Building the Kantorovich potential of three electrons on 7 sites of a kagome lattice

A finite lattice model has three electrons, at most one per site. Along two unit vectors at 60°, the sites are A (1,0), B (3,0), C (0,1), D (1,1), E (2,1), F (3,1), G (1,2):

   A   B
  C D E F
     G

The Coulomb pair energy 36/r is rounded to w = 36, 21, 18, 14, 12 at squared distances r² = 1, 3, 4, 7, 9. The mean occupations are ρ = A 0.4, B 0.55, C 0.35, D 0.2, E 0.55, F 0.35, G 0.6. A plan is a mixture of configurations (lists of occupied sites) with these means, and V is the least mean repulsion of any plan. No quantum state with these occupations has less.

The pair energies are
   B  C  D  E  F  G
A 18 36 36 21 14 18
B    14 21 36 36 18
C       36 18 12 21
D          36 18 36
E             36 36
F                21

Given any potential u on the sites, call a configuration's repulsion minus its sum of u its net energy. If c is the lowest of the 35 net energies, averaging gives V ≥ c + Σ u_i ρ_i. Start from the Fermi–Amaldi potential, 2/3 of Σ_{j≠i} w_ij ρ_j, rounded: u = A 38, B 40, C 37, D 58, E 51, F 44, G 39. The lowest is CDF, with c = 66 − 37 − 58 − 44 = −73, so V ≥ −73 + 128.6 = 55.6.

If every lowest configuration has at most k electrons in a set S, but ρ(S) > k, raising u on S by δ gains δ(ρ(S) − k), until a fuller configuration ties. Each step scans many sets for an S with a large gain. It lists the configurations that are lowest, then one that ties with them soonest and its present net energy.
1. S = BEG has ρ = 1.7 but gets none from CDF. ABG has 2 there, at 54 − 38 − 40 − 39 = −63, so δ = 10/2 = 5. Now u = (38, 45, 37, 58, 56, 44, 44), c = −73, V ≥ 64.1.
2. S = EG has ρ = 1.15 but gets at most 1 from ABG, AFG, BCG, CDF. AEG has 2 there, at 75 − 38 − 56 − 44 = −63, so δ = 10. Now u = (38, 45, 37, 58, 66, 44, 54), c = −83, V ≥ 65.6.
3. S = BEF has ρ = 1.45 but gets 1 from ABG, AEG, AFG, BCG. CEF has 2 there, at 66 − 37 − 66 − 44 = −81, so δ = 2. Now u = (38, 47, 37, 58, 68, 46, 54), c = −85, V ≥ 66.5.
4. S = BDE has ρ = 1.3 but gets at most 1 from ABG, AEG, AFG, BCG, CEF. BCE has 2 there, at 68 − 47 − 37 − 68 = −84, so δ = 1. Now u = (38, 48, 37, 59, 69, 46, 54), c = −86, V ≥ 66.8.
5. S = BEFG has ρ = 2.05 but gets 2 from ABG, AEG, BCE, BCG, BDG, CEF. BEG has 3 there, at 90 − 48 − 69 − 54 = −81, so δ = 5. Now u = (38, 53, 37, 59, 74, 51, 59), c = −96, V ≥ 67.05.
6. S = ABDEF has ρ = 2.05 but gets at most 2 from ABG, AEG, BCE, BCG, BDG, BEG, CEF. DEF has 3 there, at 90 − 59 − 74 − 51 = −94, so δ = 2. Now u = (40, 55, 37, 61, 76, 53, 59), c = −100, V ≥ 67.15.

The lowest configurations can now be mixed into ρ, and such a plan attains the bound:
probability | configuration | repulsion | sum of u
0.3 | ABG | 18 + 18 + 18 = 54 | 154
0.3 | CEF | 18 + 12 + 36 = 66 | 166
0.15 | BDG | 21 + 18 + 36 = 75 | 175
0.1 | AEG | 21 + 18 + 36 = 75 | 175
0.05 | BCE | 14 + 36 + 18 = 68 | 168
0.05 | BEG | 36 + 18 + 36 = 90 | 190
0.05 | DEF | 36 + 18 + 36 = 90 | 190
Hence V = 0.3·54 + 0.3·66 + 0.15·75 + 0.1·75 + 0.05·68 + 0.05·90 + 0.05·90 = 67.15, which is 29.02 below the mean field, Σ_{i<j} w_ij ρ_i ρ_j = 96.17. Relative to that 29.02, the gap was 40% initially, 11% after step 1, 2.2% after step 3 and 0.34% after step 5.

An error in the potential leaves the bound valid, at this price:
change | a lowest configuration | change in c | change in Σ u_i ρ_i | loss
u_G + 5 | ABG | −5 | 3 | 2
u_G − 5 | BCE | 0 | −3 | 3
u_B + 5 | ABG | −5 | 2.75 | 2.25
u_B − 5 | AEG | 0 | −2.75 | 2.75
u_E + 5 | AEG | −5 | 2.75 | 2.25
u_E − 5 | ABG | 0 | −2.75 | 2.75
u_A + 5 | ABG | −5 | 2 | 3
u_A − 5 | BCE | 0 | −2 | 2